Closed-walk bounds for the Γ-matrix Kitaev model on a five-coordinated tetragonal net, K = (2, 3, 3)

Spins 3/2, each with five anticommuting Hermitian matrices Γ that square to 1, sit on an infinite five-coordinated tetragonal net. Its 3D cell has eight sites (A1 to A8), and A7(0,−1,0) is A7 shifted by (0,−1,0) cells. Each cell's 20 bonds form three symmetry classes:
class 1, K₁ = 2: A1–A3, A2–A7, A4–A6, A5–A8 (making dimers)
class 2, K₂ = 3: A1–A2, A1–A7(0,−1,0), A2–A3(−1,0,0), A3–A7(1,−1,0), A4–A5(−1,0,0), A4–A8(−1,1,0), A5–A6, A6–A8(0,1,0) (making squares)
class 3, K₃ = 3: A1–A5, A1–A5(0,0,−1), A2–A4, A2–A4(0,0,−1), A3–A8, A3–A8(0,0,−1), A6–A7, A6–A7(0,0,1) (making chains)
A site uses a different Γ for each of its bonds in H = Σ K ΓᵢΓⱼ. Bound the ground-state energy per site, e, without assuming a flux sector.

Bounds are rounded outwards (lower ones down, upper ones up), and any percentage after “over” down. Gaps come from the printed bounds.

Kitaev's mapping turns H into free Majorana fermions with conserved bond signs uᵢⱼ = −uⱼᵢ = ±1. For the best signs, e = −⟨|ε|⟩/2, averaged over the eigenvalues ε of Mᵢⱼ = iKuᵢⱼ. Row sums show |ε| ≤ 14. The moments μₙ = ⟨εⁿ⟩ count closed walks, and odd loops cancel against their reverses. Let w₁, w₂, w₃, w₄ be the mean product of iu around these loops, from −1 (π flux) to 1:
w₁: A1–A2–A3(−1,0,0)–A7(0,−1,0), two squares a cell
w₂: A1–A3–A8–A5, four squares a cell
w₃: A1–A2–A4–A2(0,0,1)–A1(0,0,1)–A5, eight hexagons a cell
w₄: A1–A5–A8–A3–A8(0,0,−1)–A5(0,0,−1), four hexagons a cell
With ΣK² = 40 at A1,
  μ₂ = 40
  μ₄ = 2860 + 162w₁ + 144w₂
  μ₆ = 244360 + 30132w₁ + 28944w₂ + 8748w₃ + 1944w₄
  μ₈ = 22863406 + 4385016w₁ + 4443552w₂ + 2169504w₃ + 518400w₄ + 1469016v
where −1 ≤ v ≤ 1 averages the 182 further loops a cell that 8 steps can trace.

Cauchy–Schwarz gives e ≥ −√μ₂/2 ≥ −3.1623. An even polynomial that touches t = |ε| from above at 4 and 9 uses more:
  265680 + 26365t² − 230t⁴ + t⁶ − 158184t = (t − 4)²(t − 9)²(205 + 26t + t²) ≥ 0.
Averaging gives 158184⟨|ε|⟩ ≤ 906840 − 7128w₁ − 4176w₂ + 8748w₃ + 1944w₄, which is at most 928836, at w₁ = −1, w₂ = −1, w₃ = 1 and w₄ = 1. So e ≥ −25801/8788 > −2.9360.

For a trial sector, take u = 1 along each bond as listed, but −1 on A1–A3, A4–A5(−1,0,0) and A4–A8(−1,1,0), repeated in every cell. Then w₁ = −1, w₂ = −1, w₃ = 1 and w₄ = 1, and this sector has μ₄ = 2554 and μ₆ = 195976. Hölder's inequality gives e ≤ −√(μ₂³/μ₄)/2 ≤ −2.5029, and polynomials under |ε| of degree 8 and 32 give −2.7665 and −2.8920. An uncertified band sum is −2.8941.

Any even polynomial above |ε| on [0, 14] bounds e from below once every loop is given its worst flux. A linear program picks one of each degree, and Sturm's theorem checks it. The last two columns describe the uncertified optimum, and like the gap they use the loop relations.
degree | loop types | e ≥ | with loop relations | relative gap to −2.8920 | touches at t | w₁, w₂, w₃, w₄
2 | 0 | −3.1623 | −3.1623 | 9.3% | 6.3 | –
4 | 2 | −3.0648 | −3.0648 | 6.0% | 5.8, 14.0 | −1, −1
6 | 4 | −2.9358 | −2.9358 | 1.5% | 4.1, 9.0 | −1, −1, 1, 1
8 | 21 | −2.9358 | −2.9265 | 1.2% | 3.9, 8.8, 14.0 | −1, −1, 1, 1
10 | 121 | −2.9358 | −2.9055 | 0.47% | 3.3, 7.0, 9.7 | −1, −1, 1, 1
The 1614 loop relations at degree 10 are among the linear inequalities that follow when two loops' signs fix that of a third.

The best lower bound is the table's entry for degree 10 with loop relations, from a separate polynomial that isn't printed. So −2.9055 ≤ e ≤ −2.8920. At degree 10 with the loop relations, w₁ ≥ −0.61 would force e ≥ −2.8915, so over 80% of those squares have π flux; and w₂ ≥ −0.27 would force e ≥ −2.8918, so over 63% of those squares have π flux; and w₃ ≤ 0.53 would force e ≥ −2.8916, so over 76% of those hexagons have zero flux. Only w₁, w₂ and w₃ were tested in this way.